Certified correlations of the spin-½ XXZ chain with a field along z and a field along x

Each site n ∈ ℤ has a spin Sₙ of length ½ (ħ = 1), and

H = Σₙ [SˣₙSˣₙ₊₁ + SʸₙSʸₙ₊₁ + 2 SᶻₙSᶻₙ₊₁ − 0.5 Sᶻₙ − 0.75 Sˣₙ].

Bound the mean of O = SˣₙSˣₙ₊₁, averaged over n, in every ground state, and then other correlations.

Bounds are rounded outwards (lower ones down, upper ones up). Widths come from the printed bounds.

The spectrum of O runs from −0.25 to 0.25. A matrix-product state of bond dimension χ = 48 has energy at most U = −0.6526 per site. A ground state of H is a trial state for H + tΣₙO, so if that operator's energy is at least L(t), then t⟨O⟩ ≥ L(t) − U.

For t = 2, that operator is the sum of the translates of

K = 0.5 (Sˣ₁Sˣ₂ + Sʸ₁Sʸ₂) + 0.5 (Sˣ₂Sˣ₃ + Sʸ₂Sʸ₃) + Sᶻ₁Sᶻ₂ + Sᶻ₂Sᶻ₃ − 0.08 Sᶻ₁ − 0.34 Sᶻ₂ − 0.08 Sᶻ₃ − 0.16 Sˣ₁ − 0.43 Sˣ₂ − 0.16 Sˣ₃ + Sˣ₁Sˣ₂ + Sˣ₂Sˣ₃.

The lowest of the 8 levels of K is −1.0527. So ⟨O⟩ ≥ (−1.053 + 0.6526)/2 ≥ −0.201.

For t = −1, take

K = 0.5 (Sˣ₁Sˣ₂ + Sʸ₁Sʸ₂) + 0.5 (Sˣ₂Sˣ₃ + Sʸ₂Sʸ₃) + Sᶻ₁Sᶻ₂ + Sᶻ₂Sᶻ₃ − 0.12 Sᶻ₁ − 0.26 Sᶻ₂ − 0.12 Sᶻ₃ − 0.14 Sˣ₁ − 0.47 Sˣ₂ − 0.14 Sˣ₃ − 0.5 Sˣ₁Sˣ₂ − 0.5 Sˣ₂Sˣ₃.

The lowest of the 8 levels of K is −0.6503. So ⟨O⟩ ≤ (−0.651 + 0.6526)/(−1) ≤ −0.001.

Averaged over translations, any state's density matrix on S₁…S₆ has equal marginals on its first and last five spins. Minimizing the energy over all such matrices, at round values of t picked with hindsight from the optimization below, gives:

t | L(t) | ⟨O⟩
−1 | −0.600 | ≤ −0.052
−0.5 | −0.624 | ≤ −0.057
−0.2 | −0.6473 | ≤ −0.026
0.5 | −0.729 | ≥ −0.153
1 | −0.800 | ≥ −0.148
2 | −0.970 | ≥ −0.159

With t optimized for each side, and shown rounded, the interval closes as follows. Each row rests on separate certificates, which are not printed. At infinite t, H drops out, which leaves a bound on O alone, such as an end of its spectrum. Widths are fractions of the operator's spectral range.

cluster | L(0) | best t (lower, upper) | ⟨O⟩ | width | time
S₁S₂ | −1.00001 | ∞, −1.5794 | −0.25 to −0.030 | 44% | 0.02 s
S₁S₂S₃ | −0.736 | 2.4, −1.579 | −0.198 to −0.030 | 34% | 0.02 s
S₁…S₄ | −0.692 | 1.58, −0.82 | −0.188 to −0.048 | 28% | 0.03 s
S₁…S₅ | −0.687 | 1.32, −0.94 | −0.156 to −0.053 | 21% | 0.05 s
S₁…S₆ | −0.668 | 0.89, −0.57 | −0.147 to −0.058 | 18% | 0.2 s

Without any U, S₁…S₆ allows −0.25 to 0.25; with U = −0.55 (χ = 1), −0.207 to 0.034; with U = −0.6475 (χ = 2), −0.152 to −0.050.

The same method bounds other means. The last two columns, from the density matrix that gives L(0) and from the trial state, are uncertified.

operator | spectral range | proved on S₁…S₆ | width | at L(0) | trial state
SˣₙSˣₙ₊₁ + SʸₙSʸₙ₊₁ | 1 | −0.288 to −0.144 | 14% | −0.228 | −0.201
SᶻₙSᶻₙ₊₁ | 0.5 | −0.216 to −0.147 | 14% | −0.184 | −0.188
Sᶻₙ | 1 | −0.015 to 0.067 | 8.2% | 0.018 | 0.021
Sˣₙ | 1 | 0.020 to 0.154 | 13% | 0.082 | 0.087
SˣₙSˣₙ₊₁ | 0.5 | −0.147 to −0.058 | 18% | −0.108 | −0.094
SʸₙSʸₙ₊₁ | 0.5 | −0.156 to −0.080 | 15% | −0.120 | −0.106
SˣₙSˣₙ₊₂ | 0.5 | −0.012 to 0.070 | 16% | 0.025 | 0.024
SᶻₙSᶻₙ₊₂ | 0.5 | 0.067 to 0.192 | 25% | 0.134 | 0.144
SʸₙSʸₙ₊₂ | 0.5 | −0.006 to 0.092 | 20% | 0.041 | 0.031

The signs of ⟨Sᶻₙ⟩, ⟨SˣₙSˣₙ₊₂⟩ and ⟨SʸₙSʸₙ₊₂⟩ stay open.